An angle-dependent inverse-square term in three dimensions

(a) In polar coordinates in three dimensions, let K = −∇² − 4/r + V(θ)/r² with V = cos²θ (ħ²/2m = 1). Decide whether K is bounded below, and if so enclose its lowest energy E₀.
(b) As in (a), with V = 4 cos²θ.
(c) As in (a), with V = 9 cos²θ.

Bounds are rounded outwards (lower ones down, upper ones up). Gaps and percentages come from the rounded numbers as printed.

(a) Let Λ be the lowest level of the angular operator H = L² + V. The radial problem has Λ/r², so by Hardy's inequality K is bounded below if Λ > −1/4, and not if Λ < −1/4. The ground state of H has no node, so work among functions of θ alone. The angular Laplacian is Δψ = ψ″ + ψ′ cot θ, with weight sin θ. With c = cos θ ∈ [−1, 1], V = c².

For real W(θ), integrating ‖ψ′ + Wψ‖² by parts gives H = A†A + U, with A = d/dθ + W and U = V + div W − W², where div W = W′ + W cot θ. As A†A ≥ 0, Λ ≥ inf U, and a number lies under U if the difference can be written with no negative term. With W = ac sin θ, U = a²c⁴ + (−a² + 3a + 1)c² − a, and inf U is largest near a = −0.319. For W = −(5c/16) sin θ,
  div W = 5/16 − 15c²/16 and W² = 25c²/256 − 25c⁴/256
  U = 25c⁴/256 − 9c²/256 + 5/16
  U − 79/256 = 25c⁴/256 − 9c²/256 + 1/256 = (25/256)(c² − 1/5)² + c²/256 ≥ 0
so Λ ≥ 79/256 > 0.3085.

Take ψ = 1 − c²/6, so that ψ′ = (c/3) sin θ. Averaging over the normalized measure, ⟨cⁿ⁺²⟩/⟨cⁿ⟩ = (n + 1)/(n + 3) and odd moments vanish, so ⟨c²⟩ = 1/3, ⟨c⁴⟩ = 1/5 and ⟨c⁶⟩ = 1/7. Then
  norm = ⟨c⁴/36 − c²/3 + 1⟩ = 1/180 − 1/9 + 1 = 161/180
  kinetic = ⟨−c⁴/9 + c²/9⟩ = −1/45 + 1/27 = 2/135
  potential = ⟨c⁶/36 − c⁴/3 + c²⟩ = 1/252 − 1/15 + 1/3 = 341/1260
and Λ ≤ (2/135 + 341/1260)/(161/180) = 1079/3381 < 0.3192.

So K is bounded below. Its Friedrichs extension has E₀ = −16/(1 + 2√(Λ + 1/4))², which increases with Λ: E₀ ≥ −16/(1 + 2√(143/256))² > −2.5708 and E₀ ≤ −16/(1 + 2√(7697/13524))² < −2.5420.

So −2.5708 ≤ E₀ ≤ −2.5420, a gap of 1.1% of the binding energy. Numerically (uncertified) E₀ ≈ −2.54239. On the same scale the lower bound misses it by 1.1%, and the upper by 0.015%.

(b) With c = cos θ ∈ [−1, 1], V = 4c².

With W = ac sin θ, U = a²c⁴ + (−a² + 3a + 4)c² − a, and inf U is largest near a = −1.10. For W = −(7c/6) sin θ,
  div W = 7/6 − 7c²/2 and W² = 49c²/36 − 49c⁴/36
  U = 49c⁴/36 − 31c²/36 + 7/6
  U − 41/40 = 49c⁴/36 − 31c²/36 + 17/120 = (49/36)(c² − 31/98)² + 193/35280 ≥ 0
so Λ ≥ 41/40 = 1.025.

Take ψ = 1 − c²/2, so that ψ′ = c sin θ. Averaging over the normalized measure, ⟨cⁿ⁺²⟩/⟨cⁿ⟩ = (n + 1)/(n + 3) and odd moments vanish, so ⟨c²⟩ = 1/3, ⟨c⁴⟩ = 1/5 and ⟨c⁶⟩ = 1/7. Then
  norm = ⟨c⁴/4 − c² + 1⟩ = 1/20 − 1/3 + 1 = 43/60
  kinetic = ⟨−c⁴ + c²⟩ = −1/5 + 1/3 = 2/15
  potential = ⟨c⁶ − 4c⁴ + 4c²⟩ = 1/7 − 4/5 + 4/3 = 71/105
and Λ ≤ (2/15 + 71/105)/(43/60) = 340/301 < 1.1296.

So K is bounded below. Its Friedrichs extension has E₀ = −16/(1 + 2√(Λ + 1/4))², which increases with Λ: E₀ ≥ −16/(1 + 2√(51/40))² > −1.5071 and E₀ ≤ −16/(1 + 2√(1661/1204))² < −1.4264.

So −1.5071 ≤ E₀ ≤ −1.4264, a gap of 5.7% of the binding energy. Numerically (uncertified) E₀ ≈ −1.42780. On the same scale the lower bound misses it by 5.6%, and the upper by 0.098%.

(c) With c = cos θ ∈ [−1, 1], V = 9c².

With W = (bc³ + ac) sin θ, U = b²c⁸ + (2ab − b²)c⁶ + (a² − 2ab + 5b)c⁴ + (−a² + 3a − 3b + 9)c² − a, and inf U is largest near a = −2.10 and b = −0.705. For W = (−13c³/20 − 21c/10) sin θ,
  div W = −13c⁴/4 − 87c²/20 + 21/10 and W² = −169c⁸/400 − 923c⁶/400 − 42c⁴/25 + 441c²/100
  U = 169c⁸/400 + 923c⁶/400 − 157c⁴/100 + 6c²/25 + 21/10
  U − 209/100 = (c² − 1/3)²(169c⁴/400 + 3107c²/1200 + 187/2400) + c⁴/32 + 23c²/5400 + 29/21600 ≥ 0
so Λ ≥ 209/100 = 2.09.

Take ψ = 1 − c² + c⁴/4, so that ψ′ = (2c − c³) sin θ. Averaging over the normalized measure, ⟨cⁿ⁺²⟩/⟨cⁿ⟩ = (n + 1)/(n + 3) and odd moments vanish, so ⟨c²⟩ = 1/3, ⟨c⁴⟩ = 1/5, ⟨c⁶⟩ = 1/7, ⟨c⁸⟩ = 1/9 and ⟨c¹⁰⟩ = 1/11. Then
  norm = ⟨c⁸/16 − c⁶/2 + 3c⁴/2 − 2c² + 1⟩ = 1/144 − 1/14 + 3/10 − 2/3 + 1 = 2867/5040
  kinetic = ⟨−c⁸ + 5c⁶ − 8c⁴ + 4c²⟩ = −1/9 + 5/7 − 8/5 + 4/3 = 106/315
  potential = ⟨9c¹⁰/16 − 9c⁸/2 + 27c⁶/2 − 18c⁴ + 9c²⟩ = 9/176 − 1/2 + 27/14 − 18/5 + 3 = 5419/6160
and Λ ≤ (106/315 + 5419/6160)/(2867/5040) = 67427/31537 < 2.13803.

So K is bounded below. Its Friedrichs extension has E₀ = −16/(1 + 2√(Λ + 1/4))², which increases with Λ: E₀ ≥ −16/(1 + 2√(117/50))² > −0.97095 and E₀ ≤ −16/(1 + 2√(301245/126148))² < −0.95617.

So −0.97095 ≤ E₀ ≤ −0.95617, a gap of 1.5% of the binding energy. Numerically (uncertified) E₀ ≈ −0.956563. On the same scale the lower bound misses it by 1.5%, and the upper by 0.041%.